Building the Kantorovich potential of four electrons on 10 sites of a square lattice

A finite lattice model has four electrons, at most one per site. The sites are A (1,0), B (2,0), C (0,1), D (2,1), E (3,1), F (1,2), G (2,2), H (3,2), J (2,3), K (3,4):

    A B
  C   D E
    F G H
      J
        K

The softened Coulomb pair energy 180/(r + 1) is rounded to w = 90, 75, 60, 56, 47, 45, 43, 35, 34, 33 at squared distances r² = 1, 2, 4, 5, 8, 9, 10, 17, 18, 20. The mean occupations are ρ = A 0.2, B 0.2, C 0.5, D 0.6, E 0.3, F 0.2, G 0.4, H 0.7, J 0.3, K 0.6. A plan is a mixture of configurations (lists of occupied sites) with these means, and V is the least mean repulsion of any plan. No quantum state with these occupations has less.

The pair energies are
   B  C  D  E  F  G  H  J  K
A 90 75 75 56 60 56 47 43 33
B    56 90 75 56 60 56 45 35
C       60 45 75 56 43 47 34
D          90 75 90 75 60 43
E             56 75 90 56 45
F                90 60 75 47
G                   90 90 56
H                      75 60
J                         75

Given any potential u on the sites, call a configuration's repulsion minus its sum of u its net energy. If c is the lowest of the 210 net energies, averaging gives V ≥ c + Σ u_i ρ_i. Start from u = 0. The lowest configuration is BCHK, so V ≥ c = 56 + 56 + 35 + 43 + 34 + 60 = 284.

If every lowest configuration has at most k electrons in a set S, but ρ(S) > k, raising u on S by δ gains δ(ρ(S) − k), until a fuller configuration ties. Each step scans many sets for an S with a large gain. It lists the configurations that are lowest, then one that ties with them soonest and its present net energy.
1. S = DGHJ has ρ = 2 but gets 1 from BCHK. CDHK has 2 there, at 315, so δ = 31. Now u = (0, 0, 0, 31, 0, 0, 31, 31, 31, 0), c = 253, V ≥ 315.
2. S = EFGH has ρ = 1.6 but gets 1 from BCHK, CDHK. AFHK has 2 there, at 307 − 31 = 276, so δ = 23. Now u = (0, 0, 0, 31, 23, 23, 54, 54, 31, 0), c = 230, V ≥ 328.8.
3. S = DFGJ has ρ = 1.5 but gets at most 1 from AFHK, BCHK, CDHK. CDHJ has 2 there, at 360 − 31 − 54 − 31 = 244, so δ = 14. Now u = (0, 0, 0, 45, 23, 37, 68, 54, 45, 0), c = 216, V ≥ 335.8.
4. S = ABDE has ρ = 1.3 but gets 1 from AFHK, CDHJ, CDHK. AEGK has 2 there, at 321 − 23 − 68 = 230, so δ = 14. Now u = (14, 14, 0, 59, 37, 37, 68, 54, 45, 0), c = 202, V ≥ 340.
5. S = BDEGH has ρ = 2.2 but gets at most 2 from AEGK, AFHK, CDHJ, CDHK. BGHK has 3 there, at 357 − 14 − 68 − 54 = 221, so δ = 19. Now u = (14, 33, 0, 78, 56, 37, 87, 73, 45, 0), c = 164, V ≥ 343.8.
6. S = BDEF has ρ = 1.3 but gets 1 from AEGK, BGHK, CDHJ, CDHK. BEGK has 2 there, at 346 − 33 − 56 − 87 = 170, so δ = 6. Now u = (14, 39, 0, 84, 62, 43, 87, 73, 45, 0), c = 158, V ≥ 345.6.
7. S = DFG has ρ = 1.2 but gets 1 from AEGK, BEGK, BGHK, CDHJ, CDHK. DFHK has 2 there, at 360 − 84 − 43 − 73 = 160, so δ = 2. Now u = (14, 39, 0, 86, 62, 45, 89, 73, 45, 0), c = 156, V ≥ 346.
8. S = CFG has ρ = 1.1 but gets 1 from AEGK, BEGK, BGHK, CDHJ, CDHK, DFHK. BCGH has 2 there, at 361 − 39 − 89 − 73 = 160, so δ = 4. Now u = (14, 39, 4, 86, 62, 49, 93, 73, 45, 0), c = 152, V ≥ 346.4.

The lowest configurations can now be mixed into ρ, and such a plan attains the bound:
probability | configuration | repulsion | sum of u
0.3 | CDHJ | 60 + 43 + 47 + 75 + 60 + 75 = 360 | 208
0.2 | AEGK | 56 + 56 + 33 + 75 + 45 + 56 = 321 | 169
0.2 | DFHK | 75 + 75 + 43 + 60 + 47 + 60 = 360 | 208
0.1 | BCGH | 56 + 60 + 56 + 56 + 43 + 90 = 361 | 209
0.1 | BEGK | 75 + 60 + 35 + 75 + 45 + 56 = 346 | 194
0.1 | CDHK | 60 + 43 + 34 + 75 + 43 + 60 = 315 | 163
Hence V = 0.3·360 + 0.2·321 + 0.2·360 + 0.1·361 + 0.1·346 + 0.1·315 = 346.4, which is 94.1 below the mean field, Σ_{i<j} w_ij ρ_i ρ_j = 440.5. Relative to that 94.1, the gap was 66% initially, 19% after step 2, 6.8% after step 4, 0.85% after step 6 and 0.43% after step 7.

A state with this density exceeds V by its mean net energy above c. The next configurations are BFHK (1 above), BDGK (4 above), CDGK (4 above), ADHJ (5 above), BDHJ (6 above) and BFGH (6 above), which ties with two others. So any state with this density, quantum or classical, whose repulsion is at most 346.5 has at least 90% of its probability on the eight lowest ones.